Testing second-order perturbation theory for a hindered plane rotor

(a) A plane rotor has H = −d²/dθ² + V with V = −(1/2) cos θ + 3 cos 3θ, on 2π-periodic functions and in units of its rotational constant. E₀ is its lowest energy among states odd in θ. Let C be the energy through second order in P = V. First order is too high and the second-order term is negative, which suggests E₀ ≥ C. Prove or refute this.
(b) As in (a), with V = −6 cos θ + 3 cos 3θ.

Bounds are rounded outwards (lower ones down, upper ones up), and in the proof C is rounded towards E₀. Gaps and percentages come from the rounded numbers as printed.

(a) Writing ψ = f(θ) sin θ turns H into −∇² + V on f, where ∇²f = f″ + 2f′ cot θ, with weight sin²θ, and V gains the constant 1. With c = cos θ ∈ [−1, 1] and the constant 1 included, V = 12c³ − 19c/2 + 1.

Without P = 12c³ − 19c/2 the state is φ = 1, at energy 1. Averaging over the normalized measure, ⟨cⁿ⁺²⟩/⟨cⁿ⟩ = (n + 1)/(n + 4) and odd moments vanish, so ⟨c²⟩ = 1/4, ⟨c⁴⟩ = 1/8 and ⟨c⁶⟩ = 5/64. Then the first order is ⟨12c³ − 19c/2⟩ = 0. The correction gφ solves −∇²g = 19c/2 − 12c³, and matching powers gives g = 47c/30 − 4c³/5. The second order is
  ⟨gP⟩ = ⟨−48c⁶/5 + 132c⁴/5 − 893c²/60⟩ = −3/4 + 33/10 − 893/240 = −281/240
so C = 1 − 281/240 = −41/240 < −0.170.

For real W(θ), integrating ‖f′ + Wf‖² by parts gives H = A†A + U, with A = d/dθ + W and U = V + div W − W², where div W = W′ + 2W cot θ. As A†A ≥ 0, E₀ ≥ inf U, and a number lies under U if the difference can be written with no negative term. With W = (kc² + bc + a) sin θ, U = k²c⁶ + 2bkc⁵ + (2ak + b² − k²)c⁴ + (2ab − 2bk + 5k + 12)c³ + (a² − 2ak − b² + 4b)c² + (−2ab + 3a − 2k − 19/2)c − a² − b + 1, and inf U is largest near a = 1.13, b = −0.315 and k = −1.90. For W = (−15c²/8 − 3c/10 + 11/10) sin θ,
  div W = −75c³/8 − 6c²/5 + 141c/20 + 3/10 and W² = −225c⁶/64 − 9c⁵/8 + 12081c⁴/1600 + 357c³/200 − 1049c²/200 − 33c/50 + 121/100
  U = 225c⁶/64 + 9c⁵/8 − 12081c⁴/1600 + 21c³/25 + 809c²/200 − 179c/100 + 9/100
  U + 7/50 = (c − 4/5)²[(c + 1)[(c − 1/4)²(225c/64 + 639/128) + (1059c/25600 + 10749/256000)] + 931/290000] + (11191/290000)(c − 18/95)² ≥ 0
so E₀ ≥ −7/50 = −0.14. That exceeds C, so the claim is true here.

Upper bound. The mean energy of any trial state is at least E₀. Take f = 1 + c, so that f′ = −sin θ. Averaging over the normalized measure, ⟨cⁿ⁺²⟩/⟨cⁿ⟩ = (n + 1)/(n + 4) and odd moments vanish, so ⟨c²⟩ = 1/4 and ⟨c⁴⟩ = 1/8. Then
  norm = ⟨c² + 2c + 1⟩ = 1/4 + 1 = 5/4
  kinetic = ⟨−c² + 1⟩ = −1/4 + 1 = 3/4
  potential = ⟨12c⁵ + 24c⁴ + 5c³/2 − 18c² − 15c/2 + 1⟩ = 3 − 9/2 + 1 = −1/2
and E₀ ≤ (3/4 − 1/2)/(5/4) = 1/5 = 0.2.

So −0.140 ≤ E₀ ≤ 0.200, a gap of 10% of the height above the bottom of the well (3.31). Numerically (uncertified) E₀ ≈ 0.0606. On the same scale the lower bound misses it by 6.1%, and the upper by 4.2%. C ≈ −0.1708 lies below the numerical E₀ by 7.0% of that scale.

(b) With c = cos θ ∈ [−1, 1] and the constant 1 included, V = 12c³ − 15c + 1.

Without P = 12c³ − 15c the state is φ = 1, at energy 1. Averaging over the normalized measure, ⟨cⁿ⁺²⟩/⟨cⁿ⟩ = (n + 1)/(n + 4) and odd moments vanish, so ⟨c²⟩ = 1/4, ⟨c⁴⟩ = 1/8 and ⟨c⁶⟩ = 5/64. Then the first order is ⟨12c³ − 15c⟩ = 0. The correction gφ solves −∇²g = 15c − 12c³, and matching powers gives g = 17c/5 − 4c³/5. The second order is
  ⟨gP⟩ = ⟨−48c⁶/5 + 264c⁴/5 − 51c²⟩ = −3/4 + 33/5 − 51/4 = −69/10
so C = 1 − 69/10 = −59/10 = −5.9.

With W = a sin θ, U = 12c³ + a²c² + (3a − 15)c + 1 − a², and inf U is largest near a = 1.12. For W = sin θ,
  div W = 3c and W² = 1 − c²
  U = 12c³ + c² − 12c
  U + 13/3 = 12c³ + c² − 12c + 13/3 = (c − 11/20)²(12c + 71/5) + (227/6000 − c/100) ≥ 0
so E₀ ≥ −13/3 > −4.34. That exceeds C, so the claim is true here.

Upper bound. Take f = 1 + 3c/2, so that f′ = −(3/2) sin θ. Averaging over the normalized measure, ⟨cⁿ⁺²⟩/⟨cⁿ⟩ = (n + 1)/(n + 4) and odd moments vanish, so ⟨c²⟩ = 1/4 and ⟨c⁴⟩ = 1/8. Then
  norm = ⟨9c²/4 + 3c + 1⟩ = 9/16 + 1 = 25/16
  kinetic = ⟨−9c²/4 + 9/4⟩ = −9/16 + 9/4 = 27/16
  potential = ⟨27c⁵ + 36c⁴ − 87c³/4 − 171c²/4 − 12c + 1⟩ = 9/2 − 171/16 + 1 = −83/16
and E₀ ≤ (27/16 − 83/16)/(25/16) = −56/25 = −2.24.

A more flexible state does better. Take f = 1 + 2c + c², so that f′ = (−2c − 2) sin θ. With ⟨c⁶⟩ = 5/64 as well,
  norm = ⟨c⁴ + 4c³ + 6c² + 4c + 1⟩ = 1/8 + 3/2 + 1 = 21/8
  kinetic = ⟨−4c⁴ − 8c³ + 8c + 4⟩ = −1/2 + 4 = 7/2
  potential = ⟨12c⁷ + 48c⁶ + 57c⁵ − 11c⁴ − 74c³ − 54c² − 11c + 1⟩ = 15/4 − 11/8 − 27/2 + 1 = −81/8
and E₀ ≤ (7/2 − 81/8)/(21/8) = −53/21 < −2.52.

So −4.34 ≤ E₀ ≤ −2.52, a gap of 47% of the height above the bottom of the well (3.86). Numerically (uncertified) E₀ ≈ −2.594. On the same scale the lower bound misses it by 45%, and the upper bounds −2.24 and −2.52 by 9.2% and 1.9%. C = −5.9 lies below the numerical E₀ by 86% of that scale.